Temple's bound for H₆⁵⁺ as a piece of the simple cubic lattice

Nuclei 1–6, each of charge 1, are fixed at (0,1,0), (1,0,0), (1,1,0), (1,1,1), (1,1,2) and (1,1,3), in units of 2. An electron in ℝ³, at distances r₁, …, r₆ from them, has H = −½Δ − 1/r₁ − … − 1/r₆ in atomic units. We enclose its ground energy E from a trial function's mean ⟨H⟩ and variance σ².

Bounds are rounded outwards (lower ones down, upper ones up), and gaps come from the printed numbers. Each basis's ⟨H⟩ and Eckart's numerator are rounded up, and ρ and Eckart's denominator down.

The point group Cs makes the sites within {1,2} equivalent. The distances, which the sums use unrounded, are
site | to 1 | to 2 | to 3 | to 4 | to 5 | to 6 | others' charge/distance, summed | ⟨H⟩ in its 1s orbital
1 | 0 | 2.83 | 2 | 2.83 | 4.47 | 6.32 | 1.59 | −2.05
3 | 2 | 2 | 0 | 2 | 4 | 6 | 1.92 | −2.33
4 | 2.83 | 2.83 | 2 | 0 | 2 | 4 | 1.96 | −2.39
5 | 4.47 | 4.47 | 4 | 2 | 0 | 2 | 1.70 | −2.14
6 | 6.32 | 6.32 | 6 | 4 | 2 | 0 | 1.23 | −1.70

The ground state has no node, so the group leaves it unchanged, and all trial functions below are invariant too. If ρ is at most the next level of that symmetry, then ⟨(H−E)(H−ρ)⟩ ≥ 0, so E ≥ ⟨H⟩ − σ²/(ρ − ⟨H⟩) once ⟨H⟩ < ρ. Birman–Schwinger with N Sturmian shells on each of the 6 sites and a bounded tail certifies these floors under the first three such levels:
N | lowest | second | third | time
2 | −3.70 | −3.64 | −3.57 | 20 ms
4 | −2.77 | −2.48 | −2.28 | 30 ms
6 | −2.64 | −2.31 | −2.02 | 90 ms
8 | −2.61 | −2.28 | −1.97 | 0.4 s
10 | −2.598 | −2.262 | −1.953 | 2.3 s
So take ρ = −2.27.

As a first trial function u, add up
4e^(−1.2rᵢ²) for i = 1,2;
e^(−0.15r₃²) + 10e^(−1.2r₃²);
4e^(−0.15r₄²) + 10e^(−1.2r₄²);
−e^(−0.15r₅²) + 4e^(−1.2r₅²);
e^(−1.2r₆²).
With T = −½Δ and V = T − H, normalized u has ⟨T⟩ = 0.558, ⟨V⟩ = 3.042, ‖Tu‖² = 1.167, 2⟨Tu,Vu⟩ = 4.860 and ⟨V²⟩ = 10.486. So ⟨H⟩ is in [−2.484, −2.483] and σ² = ‖Hu‖² − ⟨H⟩² ≈ 1.167 − 4.860 + 10.486 − 6.169, from unrounded integrals, is at most 0.624, which gives E ≥ −2.484 − 0.624/0.213 ≥ −5.42.

Now give each site Gaussians with exponents 0.03×2.5ʲ, j = 0–31 for s, 1–10 for p, 1–6 for d and 2–4 for f, and keep their combinations of that symmetry; the interval integrals take 11 s. Temple uses the Ritz vector, and Lehmann's bound is Temple's maximized over the basis, which grows in j or in angular momentum, whichever gives the smaller σ². The split is the percentage of σ² within 0.1 of a site, from 0.1 to 1, and beyond 1 (uncertified).
basis | size | ⟨H⟩ | σ² ≤ | split | Temple | Lehmann | its gap/(−E)
s, j≤3 | 20 | −2.515 | 0.487 | 34/52/14 | −4.51 | −4.38 | 72%
s, j≤6 | 35 | −2.562 | 0.300 | 71/19/10 | −3.59 | −3.47 | 35%
s, j≤10 | 55 | −2.564 | 0.101 | 48/23/29 | −2.91 | −2.86 | 11%
sp, j≤10 | 165 | −2.590 | 0.0499 | 92/4/4 | −2.75 | −2.74 | 5.8%
sp, j≤15 | 190 | −2.5903 | 0.00865 | 56/18/26 | −2.618 | −2.616 | 0.99%
sp, j≤20 | 215 | −2.5903 | 0.00435 | 13/36/51 | −2.604 | −2.603 | 0.49%
spd, j≤20 | 317 | −2.59120 | 0.000589 | 83/8/9 | −2.5931 | −2.5930 | 0.069%
spd, j≤25 | 342 | −2.591202 | 0.000157 | 36/29/35 | −2.59170 | −2.59163 | 0.017%
spdf, j≤25 | 411 | −2.591212 | 7.91×10⁻⁵ | 68/17/15 | −2.59146 | −2.59143 | 0.0084%
spdf, j≤31 | 441 | −2.5912126 | 3.25×10⁻⁵ | 23/42/35 | −2.591314 | −2.591283 | 0.0027%
In the last row Temple's bound is 3.25×10⁻⁵/0.321 ≈ 0.00010 under ⟨H⟩, and beats the Sturmian floor −2.598.

Raising the top exponent from 286 to 27940 divides σ² by 5.8 and lifts Temple's bound by 0.13, while the unrounded ⟨H⟩ moves by 6×10⁻⁶. A missing cusp costs variance in proportion to (charge × ψ)² at the site. The best ψ has |ψ| = 0.19 at {1,2}, |ψ| = 0.43 at {3}, |ψ| = 0.42 at {4}, |ψ| = 0.12 at {5} and |ψ| = 0.015 at {6}, which, counting every site, predicts shares of 16%, 41%, 39%, 3% and <1%; within 0.1 of the sites, the row sp, j≤10 has 16%, 41%, 39%, 3% and <1%.

Leaving out some of the 441 functions moves the two unrounded bounds as follows:
left out | ⟨H⟩ rises by | Lehmann falls by
j>10 | 6.0×10⁻⁶ | 0.14
exponents up to 0.075 | 3.0×10⁻⁷ | 5.7×10⁻⁶
p | 0.0014 | 0.020
d | 0.00052 | 0.0060
f | 9.7×10⁻⁶ | 0.00020
those on {1,2} | 0.0097 | 0.018
those on {3} | 0.015 | 0.043
those on {4} | 0.016 | 0.038
those on {5} | 0.0014 | 0.0017
those on {6} | 2.5×10⁻⁵ | 0.00020

The second level's floor from N = 2, −3.64, is under E itself and can't serve as ρ. With ρ = −2.48 from N = 4, Temple's last gap would be 0.00029 in place of 0.00010. Lehmann's method with two levels under ρ = −1.96 gives E ≥ −2.591248. Its floor for the second level of this symmetry, with the second Ritz value, puts that level in [−2.252487, −2.252417], which is [0.33872, 0.33884] above E. By Eckart's inequality, at most (⟨H⟩ − E)/(ρ − E) ≤ 3.6×10⁻⁵/0.321 ≤ 0.00012 of the last Ritz vector's squared norm lies outside the true state. Altogether −2.591248 ≤ E ≤ −2.5912126.